Stretching zero-point energy of PF₂

Consider the 2 bonds of PF₂, leaving out all other motion: 1 and 2 are P–F (1.594 Å, a = 1.96 Å⁻¹). With Δrᵢ a bond's extension and aᵢ its Morse parameter, let xᵢ = aᵢΔrᵢ ∈ ℝ, pᵢ = −i∂/∂xᵢ and yᵢ = 1 − exp(−xᵢ). Wilson's kinetic matrix and B3LYP/def2-TZVPP force constants, rounded and without couplings under 0.4%, give symmetric matrices g and f. In cm⁻¹, H = p·gp + y·fy, with

p·gp = 5.5(p₁² + p₂²) − 0.65p₁p₂,
y·fy = 32000(y₁² + y₂²) + 4700y₁y₂.

Bound its lowest eigenvalue E. All claims are about this model, not about experiment.

Bounds, including any figure marked "at least" or "at most", are rounded outwards (lower ones down, upper ones up); within lower bounds, ε and d·η/2 are rounded up, and the bonds' energies down, while the full N is shrunk slightly. The percentages below come from the printed numbers.

Uncoupled, each bond would be a Morse oscillator with energy √(gᵢᵢfᵢᵢ) − gᵢᵢ/4, in all 2·418.149 = 836.298. Since |2gᵢⱼpᵢpⱼ| ≤ ε(gᵢᵢpᵢ² + gⱼⱼpⱼ²) for ε = |gᵢⱼ|/√(gᵢᵢgⱼⱼ), and likewise for f, paying for the cross terms leaves the shares (0.94, 0.94) of the gᵢᵢ and (0.926, 0.926) of the fᵢᵢ. So E ≥ 2·390.11 = 780.22, and with one quantum in bond 1 the next level is at least 1552.69.

Completing a square with any vector field F(x) gives p·gp ≥ div F − F·g⁻¹F. Take F = N(y − η) for a matrix N with diagonal d, so that div F = Σdᵢ(1 − yᵢ), and put η = f⁻¹d/2. What remains is a quadratic form, and

E ≥ tr N − d·η/2 whenever f − Nᵀg⁻¹N ⪰ 0.

For N = diag(415.5, 415.5) that matrix has the pivots 501, 24.1, and E ≥ 831 − 2.52. The choice N = √(gf) makes the matrix vanish. Its trace is half the sum of the harmonic frequencies 831.2, 843.2, which before their rounding is at least 837.2028. It has d = (418.60, 418.60) and η = (0.00609, 0.00609), whose unrounded values give d·η/2 ≤ 2.5507. A rounded version that passes the test exactly is N = [418.59, 3.02; 3.02, 418.59], which gives 834.629.

From above, take the product of exp(−bᵢ(1 − mᵢ)xᵢ + bᵢyᵢ), with b = (76.28, 76.28) and means ⟨y⟩ = m = (0.00611, 0.00611). Its energy is 416.98 (kinetic) + 416.94 (variances) + 2.56 (m·fm). Ritz's method multiplies it by polynomials in y. Each distance below is to the best opposite bound, 834.656549 or 834.656552, relative to the anharmonic correction 2.5507.

method | bound | distance | time
N diagonal | ≥ 828.48 | 242% | 20 ms
N full (4 entries) | ≥ 834.6521 | 0.17% | 1 ms
degree 0 (1 function) | ≤ 836.5 | 72% | 10 ms
degree 2 (6 functions) | ≤ 834.670 | 0.53% | 20 ms
degree 4 (15 functions) | ≤ 834.656639 | 0.0035% | 20 ms
degree 6 (28 functions) | ≤ 834.656552 | 0.00012% | 10 ms

Temple's inequality, with the variance 0.001566 at degree 6 and the next level's bound 1552.69, gives E ≥ 834.656549. That beats the full N. So 834.656549 ≤ E ≤ 834.656552 for PF₂, and the uncoupled value is too high by at least 1.6.

Relative to the diagonal, bonds 1 and 2 are coupled by −0.059 in g and 0.073 in f, and their y's have correlation −0.066 in the Ritz state. Ignoring it costs at most 6.2 from below (N diagonal) and at most 1.9 from above (a product).

Gaps and ratios use the printed bounds unless stated. Intermediate decimals and uncertified values are each rounded from full precision. The final lower bound is from Temple's inequality. The rounded N that is printed proves less.